Ground-state bootstrap of two planar rotors with gear-like coupling

The angles φⱼ have period 2π, and nⱼ = −i ∂/∂φⱼ has no cut-off. H = n₁² + n₂² + V, with
  V = −2 cos φ₁ − 2 cos φ₂ + 2 cos 2φ₁ + 2 cos 2φ₂ − 6 cos(2φ₁ + φ₂).
Bound the ground energy E₀ on both sides.

Bounds, including derived ones, are rounded outwards (lower ones down, upper ones up). Gaps and growth factors come from the printed numbers.

The ground state is invariant under (φ₁, φ₂) → (−φ₁, −φ₂). For an angle θ, write i[H, θ] = 2κm with [θ, m] = i, and V′ = i[m, V]. The stationarity of m sin tθ is the recursion 2κt⟨m cos tθ m⟩ = ⟨V′ sin tθ⟩ − ½κt³⟨cos tθ⟩. For instance, at t = 1:
  θ = 2φ₁ + φ₂: κ = 5, m = 0.4n₁ + 0.2n₂, V′ = 0.8 sin φ₁ + 0.4 sin φ₂ − 1.6 sin 2φ₁ − 0.8 sin 2φ₂ + 6 sin(2φ₁ + φ₂)
    ⟨m cos θ m⟩ = 0.3 − 0.08⟨cos φ₂⟩ + 0.02⟨cos 2φ₁⟩ + 0.04⟨cos(φ₁ + φ₂)⟩ − 0.25⟨cos(2φ₁ + φ₂)⟩ − 0.04⟨cos(2φ₁ − φ₂)⟩ − 0.04⟨cos(3φ₁ + φ₂)⟩ − 0.02⟨cos(2φ₁ + 2φ₂)⟩ + 0.08⟨cos(4φ₁ + φ₂)⟩ + 0.04⟨cos(2φ₁ + 3φ₂)⟩ − 0.3⟨cos(4φ₁ + 2φ₂)⟩
  θ = 2φ₁: κ = 4, m = 0.5n₁, V′ = sin φ₁ − 2 sin 2φ₁ + 6 sin(2φ₁ + φ₂)
    ⟨m cos θ m⟩ = (−2 + ⟨cos φ₁⟩ + 6⟨cos φ₂⟩ − 4⟨cos 2φ₁⟩ − ⟨cos 3φ₁⟩ + 2⟨cos 4φ₁⟩ − 6⟨cos(4φ₁ + φ₂)⟩)/16
  θ = φ₁: κ = 1, m = n₁, V′ = 2 sin φ₁ − 4 sin 2φ₁ + 12 sin(2φ₁ + φ₂)
    ⟨m cos θ m⟩ = 0.5 − 1.25⟨cos φ₁⟩ − 0.5⟨cos 2φ₁⟩ + 3⟨cos(φ₁ + φ₂)⟩ + ⟨cos 3φ₁⟩ − 3⟨cos(3φ₁ + φ₂)⟩

For a real periodic F, H is the local energy ε = (H exp F)/exp F plus a positive form in the operators ∂ⱼ − ∂ⱼF. Take
  F = 0.66 cos φ₁ + 0.39 cos φ₂ − 0.3 cos 2φ₁ − 0.3 cos 2φ₂ + 0.55 cos(2φ₁ + φ₂)
  ∂₁F = −0.66 sin φ₁ + 0.6 sin 2φ₁ − 1.1 sin(2φ₁ + φ₂)
  ∂₂F = −0.39 sin φ₂ + 0.6 sin 2φ₂ − 0.55 sin(2φ₁ + φ₂)
  ε = −1.4101 − 0.944 cos φ₁ − 0.716 cos φ₂ + 0.8033 cos 2φ₁ − 0.726 cos(φ₁ + φ₂) + 0.87605 cos 2φ₂ − 0.396 cos 3φ₁ − 3.25 cos(2φ₁ + φ₂) + 0.33 cos(2φ₁ − φ₂) − 0.234 cos 3φ₂ + 0.18 cos 4φ₁ + 0.726 cos(3φ₁ + φ₂) + 0.2145 cos(2φ₁ + 2φ₂) + 0.18 cos 4φ₂ − 0.66 cos(4φ₁ + φ₂) − 0.33 cos(2φ₁ + 3φ₂) + 0.75625 cos(4φ₁ + 2φ₂)
A sum of squares proves ε ≥ −5.43, so E₀ ≥ −5.43.

At level L, an operator O combines products of up to L of V's exponentials, and of up to L − 1 with one nⱼ. Every state has ⟨O†O⟩ ≥ 0, and the ground state is stationary and has ⟨O†[H, O]⟩ ≥ 0 too. The least and greatest ⟨H⟩ that they allow bound E₀, by exactly checked semidefinite duals. The gap is from the lower bound to the best trial energy, relative to the energy gained from V, −E₀ ≈ 4.45.

L | operators | lower, from ⟨O†O⟩ alone | lower | upper | gap | seconds
1 | 13 | −5.21 | −4.97 | none | 0.12 | 0.09
2 | 63 | −4.476 | −4.4579 | −1.82 | 0.0015 | 2

Trial states give E₀ ≤ −4.01 (a product state) and E₀ ≤ −4.4512 (all |nⱼ| ≤ 15). With constraints left out at level 2:

restriction | lower | distance from the best trial energy grows by
only multiples of one term's angle | −4.496 | ×6.7
no product of two exponentials | −4.542 | ×14
no new operator uses 2φ₁ | −4.465 | ×2.1
no new operator uses 2φ₂ | −4.496 | ×6.7
no new operator uses φ₂ | −4.463 | ×1.8

The constraints bound other means too. The last two columns are uncertified.

mean of | certified at level 2, with ⟨H⟩ ≤ the trial energy | an optimum of ⟨O†O⟩ ≥ 0 at level 1 | product state
cos(2φ₁ + φ₂) | [0.6621, 0.6706] | 0.68 | 0.60
cos 2φ₁ | [0.081, 0.122] | 0.015 | 0.0025
cos 2φ₂ | [−0.422, −0.357] | −0.49 | −0.57
cos φ₁ | [0.669, 0.691] | 0.64 | 0.65
cos φ₂ | [0.248, 0.293] | 0.21 | 0.18
n₁² | [1.276, 1.325] | 0.99 | 1.39
n₁n₂ | [0.484, 0.518] | 0.33 | 0 within 10⁻⁴
n₂² | [0.690, 0.770] | 0.55 | 1.02

The mean of 2 cos 2φ₁ is provably positive, so that term is frustrated. O = sin φ₁ − sin φ₂ − 0.2 sin(2φ₁ + φ₂) has zero mean, ⟨O[H, O]⟩ ≤ 0.673 and ⟨O²⟩ ≥ 1.946, so E₁ − E₀ ≤ 0.346 (diagonalization gives 0.244). Second-order perturbation theory gives −8.60, which is provably too low. The harmonic approximation min V + ½Σω, with min V ≈ −9.582 and ω ≈ 3.65, 8.12, gives −3.697, which is provably too high.